Ising model on the triangular lattice, with J₁, J₂, J₅ and h

The infinite triangular lattice consists of the integer points (x, y), with metric R² = x² + xy + y². Each site has a spin σ = ±1, and H = Σ J σᵢσⱼ − Σ h σᵢ, counting each pair once, with couplings labelled by symmetry class.

class | R² | example | pairs per site
1 | 1 | (0,0) to (1,0) | 3
2 | 3 | (0,0) to (1,1) | 3
5 | 9 | (0,0) to (3,0) | 3

Bound the ground-state energy per site, E₀, for (J₁, J₂, J₅, h) = (3, −1, 1, 13), (3, 2, −1, 4), (6, 3, −2, 32), (6, 1, −1, 2) and (4, 1, 1, 12).

With spatial averages M = ⟨σ⟩ and C = ⟨σᵢσⱼ⟩, the energy per site is E = 3J₁C₁ + 3J₂C₂ + 3J₅C₅ − hM. An inequality that holds in every state of a small cluster can be averaged over all the cluster's symmetry images. That makes it a linear constraint on these moments in any configuration, periodic or not. Below, a, b, c, … are the values on a cluster's sites, in order, and brackets give the classes of their pairs. Each step adds a constraint that the last optimum violates, and minimizes E again. The steps were picked from a wider search, with the final certificate known.

For (3, −1, 1, 13), E = −13M + 9C₁ − 3C₂ + 3C₅. Term by term, E ≥ −28 at the moments (M, C₁, C₂, C₅) = (1, −1, 1, −1).
On the pair a (0,0), b (1,0) [in class 1], L₁ = ⟨(1−a)(1−b)⟩ = 1 − 2M + C₁ ≥ 0. It was −2 at the last optimum; now linear programming gives E ≥ −15 at (0, −1, 1, −1).
On the triangle a (0,0), b (3,0), c (1,1) [ac, bc in class 2; ab in 5], ⟨(a+b−c)²⟩ = 3 − 4C₂ + 2C₅ ≥ 1, as the sum is odd, so L₂ = 1 − 2C₂ + C₅ ≥ 0. It was −2; now E ≥ −12 at (0, −1, 0, −1).
On (0,0), (1,0), (0,1) [all pairs in class 1], (a+b+c)² ≥ 1 gives L₃ = 1 + 3C₁ ≥ 0. It was −2; now E ≥ −31/3 at (1/3, −1/3, 0, −1).
On (0,0), (3,0), (0,3) [all pairs in class 5], (a+b+c)² ≥ 1 gives L₄ = 1 + 3C₅ ≥ 0. It was −2; now E ≥ −28/3 at (1/3, −1/3, 1/3, −1/3).
On the centred triangle a (0,0), b (3,0), c (1,1), d (0,3) [ac, bc, cd in 2; ab, ad, bd in 5], ⟨(a+b−c+d−1)²⟩ = 5 − 4M − 6C₂ + 6C₅ ≥ 1, so L₅ = 2 − 2M − 3C₂ + 3C₅ ≥ 0. It was −2/3; now E ≥ −26/3 at (1/3, −1/3, 5/9, 1/9).
On the rhombus a (0,0), b (1,0), c (0,1), d (1,1) [ab, ac, bc, bd, cd in 1; ad in 2], ⟨(a+b+c+d−1)²⟩ = 5 − 8M + 10C₁ + 2C₂ ≥ 1, so L₆ = 2 − 4M + 5C₁ + C₂ ≥ 0. It was −4/9; now E ≥ −41/5 at (2/5, −1/5, 3/5, 1/5).
On a (1,−1), b (−1,0), c (0,0), d (1,0), e (2,0), f (0,1), g (1,1), add these lines, whose means follow the arrows:
  −a − 3e − 4(c + d + f + g) → −20M
  3df + 2(cd + cf + dg + eg + fg) + ac + ad + de → 16C₁
  2cg + af + ef − (ab + ae + bf) → C₂
  be → C₅
  ce − bd → 0, in a further class 3, with R² = 4
Over 2⁷ states the least sum is −10, so L₇ = 10 − 20M + 16C₁ + C₂ + C₅ ≥ 0. It was −2/5; now E ≥ −8 at (3/7, −1/7, 13/21, 5/21).
The certificate is E + 8 = L₁ + L₂ + (1/2)L₅ + (1/2)L₇, in which no term is negative. From above, a search of periodic cells suggests σ = −1 only where x − y ≡ 0, 3 mod 7 (7-site cell). Per cell 12 of 21, 4 of 21 and 8 of 21 pairs are antiparallel, which matches the optimum, so E₀ = −8.
Relative to the ordering energy (a uniformly random configuration’s energy minus this one’s), 8, the gap went 250%, 88%, 50%, 29%, 17%, 8.3%, 2.5%, 0, and dropping one constraint reopens it to 6.3% (L₁), 5.3% (L₂), 6.3% (L₅) or 2.5% (L₇). For general couplings the multipliers are (8h − 27J₁ − 16J₂ − 32J₅)/7 on L₁, (6J₁ − 19J₂ − 17J₅ − h)/7 on L₂, (12J₂ + 24J₅ + h − 6J₁)/14 on L₅ and (6J₁ + 2J₂ + 4J₅ − h)/14 on L₇. Varying h alone, the proof holds for 97/8 ≤ h ≤ 20. Above 20 the structure is beaten by σ = +1 everywhere, with moments (1, 1, 1, 1).

For (3, 2, −1, 4), E = −4M + 9C₁ + 6C₂ − 3C₅. With L₁ to L₇, E ≥ −34/3 at (−1/6, −1/3, −1, 1).
On (2,0), (0,1), (1,2) [all pairs in class 2], (a+b+c)² ≥ 1 gives L₈ = 1 + 3C₂ ≥ 0. It was −2; now E ≥ −8 at (0, −1/3, −1/3, 1).
On a (1,0), b (2,0), c (−1,1), d (0,1), e (2,1), f (0,2), g (1,2), add:
  −(a + b + d + e + f + g) → −6M
  3cd + ab + ad + be + df + eg + fg → 9C₁
  ae + af + bd + bg + dg + ef → 6C₂
  −3ce → −3C₅
  ag + bf − 2de → 0, in class 3
Over 2⁷ states the least sum is −6, so L₉ = 2 − 2M + 3C₁ + 2C₂ − C₅ ≥ 0. It was −2/3; now E ≥ −20/3 at (−1/3, −1/3, −1/3, 1).
On the sites of L₆, ⟨(a+b+c+d+1)²⟩ = 5 + 8M + 10C₁ + 2C₂ ≥ 1, so L₁₀ = 2 + 4M + 5C₁ + C₂ ≥ 0. It was −4/3; now E ≥ −208/33 at (−5/33, −7/33, −1/3, 1).
On a (0,0), b (1,0), c (2,0), d (−1,1), e (0,1), f (1,1), g (2,1), k (0,2), l (1,2), add:
  −(a + b + c + e + f + g + k + l) → −8M
  5fg + 2gl + ab + ad + ae + bc + be + bf + cf + cg + de + ef + ek + fk + fl + kl → 21C₁
  af + bg + bk + ce + cl + el + gk → 7C₂
  −7dg → −7C₅
  ac + ak + bl + ck − 4df → 0, in class 3
  al − dl → 0, in a further class 4, with R² = 7
Over 2⁹ states the least sum is −11, so L₁₁ = 11 − 8M + 21C₁ + 7C₂ − 7C₅ ≥ 0. It was −52/33; now E ≥ −52/9 at (1/9, −11/45, −1/3, 17/45).
The certificate is E + 52/9 = (7/9)L₈ + (2/3)L₉ + (1/3)L₁₁. Take σ = −1 only at (0,0), (1,0), (2,0), (0,2), with periods (3,0), (0,3) (9-site 3×3 cell). Per cell 14 of 27, 18 of 27 and 0 of 27 pairs are antiparallel, and the moments are (1/9, −1/27, −1/3, 1), so E₀ = −52/9.
Relative to the ordering energy, 52/9, the gap went 96%, 38%, 15%, 9.1%, 0, and dropping one constraint reopens it to 16% (L₈), 4.5% (L₉) or 9.1% (L₁₁). The simpler choice of σ = −1 only where y ≡ 0 mod 3 (3-site cell) has moments (1/3, 1/9, −1/3, 1), so the certificate's nonzero term is L₁₁ = 4/3, and it lies (1/3)·(4/3) = 4/9 above the lower bound.

For (6, 3, −2, 32), E = −32M + 18C₁ + 9C₂ − 6C₅. With L₁ to L₁₁, E ≥ −73/3 at (2/3, 1/3, −1/3, 1).
On (0,0), (1,1) [in class 2], L₁₂ = ⟨(1−a)(1−b)⟩ = 1 − 2M + C₂ ≥ 0. It was −2/3; now E ≥ −22 at (1/2, 0, 0, 1).
On a (0,−1), b (1,−1), c (−1,0), d (0,0), e (1,0), f (2,0), g (−1,1), k (0,1), add:
  −4(a + b + c + d + e + g + k) → −28M
  3cd + ab + ac + ad + bd + be + cg + de + dg + dk + ef + ek + gk → 15C₁
  ae + ag + bc + bk + ck + eg → 6C₂
  −3cf → −3C₅
  ak + bg − 2df → 0, in class 3
Over 2⁸ states the least sum is −14, so L₁₃ = 14 − 28M + 15C₁ + 6C₂ − 3C₅ ≥ 0. It was −3; now E ≥ −19 at (5/13, 1/13, −3/13, 1).
On a cluster of 10 sites, optimized weights (not listed), checked on all 2¹⁰ states, give L₁₄ = 22 − 36M + 27C₁ + 9C₂ − 10C₅ ≥ 0. It was −24/13; now E ≥ −163/9 at (5/9, 7/27, 1/9, 1).
The certificate is E + 163/9 = (8/3)L₁₂ + (1/3)L₁₃ + (13/27)L₁₄ + (5/27)(1 − C₅). Take σ = −1 only at (0,0), (2,0), with periods (3,0), (0,3) (9-site 3×3 cell). Per cell 10 of 27, 12 of 27 and 0 of 27 pairs are antiparallel, which matches the optimum, so E₀ = −163/9.
Relative to the ordering energy, 163/9, the gap went 34%, 21%, 4.9%, 0, and dropping one constraint reopens it to 4.9% (L₁₂), 1.6% (L₁₃) or 4.9% (L₁₄). As C₁ = 7/27 − (2/9)L₁₂ − (1/9)L₁₃ + (8/81)L₁₄ − (53/81)(1 − C₅), any configuration within ε of E₀ has 7/27 − (53/15)ε ≤ C₁ ≤ 7/27 + (8/39)ε.

For (6, 1, −1, 2), E = −2M + 18C₁ + 3C₂ − 3C₅. With L₁ to L₁₄, E ≥ −214/27 at (−4/27, −1/3, 7/27, 1).
On a cluster of 10 sites, optimized weights (not listed), checked on all 2¹⁰ states, give L₁₅ = 15 + 27C₁ + 9C₂ − 11C₅ ≥ 0. It was −8/3; now E ≥ −209/27 at (−1/54, −1/3, −7/27, 1/3).
On the sites of L₁₁, add:
  −(a + b + c + e + f + g + k + l) → −8M
  5fg + 2(ab + ae + bc + be + bf + cf + cg) + ad + de + ef + ek + fk + fl + gl + kl → 27C₁
  af + bg + bk + ce + cl + el + gk → 7C₂
  −5dg → −5C₅
  ac + ak + bl + ck − 4df → 0, in class 3
  al − cd → 0, in class 4
Over 2⁹ states the least sum is −11, so L₁₆ = 11 − 8M + 27C₁ + 7C₂ − 5C₅ ≥ 0. It was −4/3; now E ≥ −68/9 at (1/9, −1/3, 5/9, 1).
The certificate is E + 68/9 = (5/2)L₃ + (5/36)L₁₅ + (1/4)L₁₆ + (2/9)(1 − C₅). Take σ = −1 only at (0,0), (2,0), (0,1), (1,2), with periods (3,0), (0,3) (9-site 3×3 cell). Per cell 18 of 27, 6 of 27 and 0 of 27 pairs are antiparallel, which matches the optimum, so E₀ = −68/9.
Relative to the ordering energy, 68/9, the gap went 4.9%, 2.5%, 0, and dropping one constraint reopens it to 18% (L₃), 4.9% (L₁₅) or 2.5% (L₁₆). The simpler choice of σ = −1 only where x − y ≡ 0 mod 3 (3-site √3×√3 cell) has moments (1/3, −1/3, 1, 1), so the certificate's nonzero terms are L₁₅ = 4 and L₁₆ = 4/3, and it lies (5/36)·4 + (1/4)·(4/3) = 8/9 above the lower bound.

For (4, 1, 1, 12), E = −12M + 12C₁ + 3C₂ + 3C₅. With L₁ to L₁₆, E ≥ −202/29 at (41/87, −1/87, −5/87, −1/3).
On the sites of L₅, ⟨(a+b+c+d−1)²⟩ = 5 − 8M + 6C₂ + 6C₅ ≥ 1, so L₁₇ = 2 − 4M + 3C₂ + 3C₅ ≥ 0. It was −92/87; now E ≥ −98/15 at (1/3, −7/45, 1/9, −1/3).
On a (0,−1), b (1,−1), c (2,−1), d (3,−1), e (−1,0), f (0,0), g (1,0), k (2,0), l (3,0), m (−1,1), o (0,1), p (1,1), r (2,1), s (−1,2), t (0,2), u (1,2), v (−1,3), w (0,3), add:
  −2(a + d + e + l + v + w) − 3(b + c + m + r + s + u) − 5(f + k + t) − 9(g + o + p) → −72M
  4(go + gp + op) + 3(fg + fo + gk + kp + ot + pt) + 2(bf + bg + cg + ck + fm + kr + mo + os + pr + pu + st + tu) + ab + ae + af + bc + cd + dk + dl + ef + em + kl + lr + ms + ru + sv + tv + tw + uw + vw → 72C₁
  ag + bo + cp + dg + eo + fp + gm + gr + gt + ko + lp + ou + ov + ps + pw → 15C₂
  ad + at + dt + ek + ev + fl + fw + kv + lw → 9C₅
Over 2¹⁸ states the least sum is −36, so L₁₈ = 12 − 24M + 24C₁ + 5C₂ + 3C₅ ≥ 0. It was −8/45; now E ≥ −110/17 at (5/17, −3/17, 1/17, −1/3).
The certificate is E + 110/17 = (8/17)L₄ + (12/17)L₆ + (3/17)L₁₇ + (6/17)L₁₈. Take σ = −1 only at (−1,0), (0,0), (1,0), (3,1), (5,1), (−1,2), (1,2), (1,4), (0,5), with periods (3,3), (−3,6) (27-site 3√3×3√3 cell). Per cell 46 of 81, 36 of 81 and 54 of 81 pairs are antiparallel, and the moments are (1/3, −11/81, 1/9, −1/3), so −110/17 ≤ E₀ ≤ −170/27. The gap, (12/17)·(8/81) + (6/17)·(8/27) = 80/459, comes from L₆ = 8/81 and L₁₈ = 8/27. The search did not close it.
Relative to the ordering energy, 170/27, the gap went 11%, 3.8%, 2.8%, and dropping one constraint widens it to 6.8% (L₄), 5.1% (L₆), 5.9% (L₁₇) or 3.8% (L₁₈). The simpler choice of σ = −1 only at (0,0), with periods (2,0), (0,2) (4-site 2×2 cell) has moments (1/2, 0, 0, 0), so the certificate's nonzero term is L₄ = 1, and it lies (8/17)·1 = 8/17 above the lower bound.

The searches whose results were kept took 4 s.